A Landau-level droplet of six spin-polarized fermions at L = 43 with V₁, V₃ and V₅ repulsion: bounds from smaller clusters

Six spin-polarized fermions in the plane are restricted to one Landau level, with orbitals of angular momentum 0, 1, 2, … and total angular momentum L = 43, which leaves 931 states. A pair of relative angular momentum m (odd) has the energy V_m = 1 at m = 1, 0.5 at m = 3, 0.25 at m = 5 and 0 beyond. Bound the least interaction energy E.

Bounds are rounded outwards (lower ones down, upper ones up), the certificate's constant down, and the first term of each S(x) up. Gaps come from the printed numbers.

The energy is Σ V_m n_m, where n_m ≥ 0 is the mean number of pairs with that m, so conditions on the n_m bound it from below. The m of the 15 pairs sum to 6/2 times the part of L that isn't in the centre of mass, so Σ m n_m ≤ 6·43/2 = 129, a mean m ≤ 43/5. That allows n₇ = 15, so it gives only E ≥ 0.

The guiding-centre structure factor at wave number √x is a mean square. Averaged over directions, that says S(x) = 3 exp(x/2) + Σ n_m L_m(x) ≥ 0, with Laguerre's L_m. With the first term rounded up, that optimum has S(0.5) ≈ 3.86 + 15·(−0.518) ≈ −3.9. Imposing it at 19 points up to x = 5 gives 1.69, at n₁ ≈ 1.56, n₃ ≈ 0.271, n₇ ≈ 10.42, n₁₉ ≈ 1.97 and n₂₁ ≈ 0.772 (rounded afterwards). The rounded certificate is V_m ≥ 0.6351 − 0.0382 m + 0.44 L_m(0.4) + 0.306 L_m(0.5) + 0.00475 L_m(4) for m = 1, 3, …, 43, so E ≥ 15·0.6351 − 0.0382·129 − 0.44·3.67 − 0.306·3.86 − 0.00475·22.17 ≥ 1.69.

Clusters give another bound. Let e_k(M) be the least energy of k particles with angular momentum M. Any k of the six have the same energy per pair as the whole, and a mean internal M ≤ 43(k − 1)/5, so the lower convex hull of e_k over all M ≤ 43 bounds that energy. Only M near the mean are listed, but the hull also takes in the others, bounded by diagonalization or by the hull for k − 1.
k = 3, mean M ≤ 86/5: for M = 13 to 22, e₃ ≥ 0.4657, 0.4657, 0.1751, 0.1751, 0.1751, 0.0368, 0.0368, 0.0368, 0, 0. The hull rests on M = 15 and 18, so E ≥ (15/3)·[(4/15)·0.1751 + (11/15)·0.0368] ≥ 0.36.
k = 4, mean M ≤ 129/5: for M = 21 to 30, e₄ ≥ 1.1663, 0.8864, 0.8864, 0.8183, 0.8183, 0.5164, 0.5164, 0.5011, 0.5011, 0.258. The hull rests on M = 22 and 26, so E ≥ (15/6)·[(1/20)·0.8864 + (19/20)·0.5164] ≥ 1.33.
k = 5, mean M ≤ 172/5: for M = 30 to 39, e₅ ≥ 1.9349, 1.9266, 1.8812, 1.7071, 1.5737, 1.4333, 1.4333, 1.3559, 1.2071, 1.1928. The hull rests on M = 30 and 35, so E ≥ (15/10)·[(3/25)·1.9349 + (22/25)·1.4333] ≥ 2.24.

From above, the best single configuration, in the orbitals 0, 1, 9, 10, 11, 12, has n₁, n₃, …, n₁₅ ≈ 1.64, 2.55, 2.65, 2.34, 1.67, 0.65, 0.48, 0.49 and, from all its unrounded n_m, E ≤ 3.58. Diagonalization gives 1.13, 2.32, 2.07, 2.41, 2.08, 1.51, 1.03, 0.72 and E ≤ 2.81.
bound | largest matrix | E ≥ | gap/2.81 | time
pairs | 1 | 0.00 | 100% | –
pairs and S(x) | 1 | 1.69 | 40% | 30 ms
k = 3 | 40 | 0.36 | 87% | 10 ms
k = 4 | 249 | 1.33 | 53% | 70 ms
k = 5 | 918 | 2.24 | 20% | 0.8 s

For L = 40 to 45, the best of these methods, rerun at each L, put E in [2.60, 3.11], [2.48, 2.99], [2.36, 2.95], [2.24, 2.81], [2.12, 2.77], [2.02, 2.46].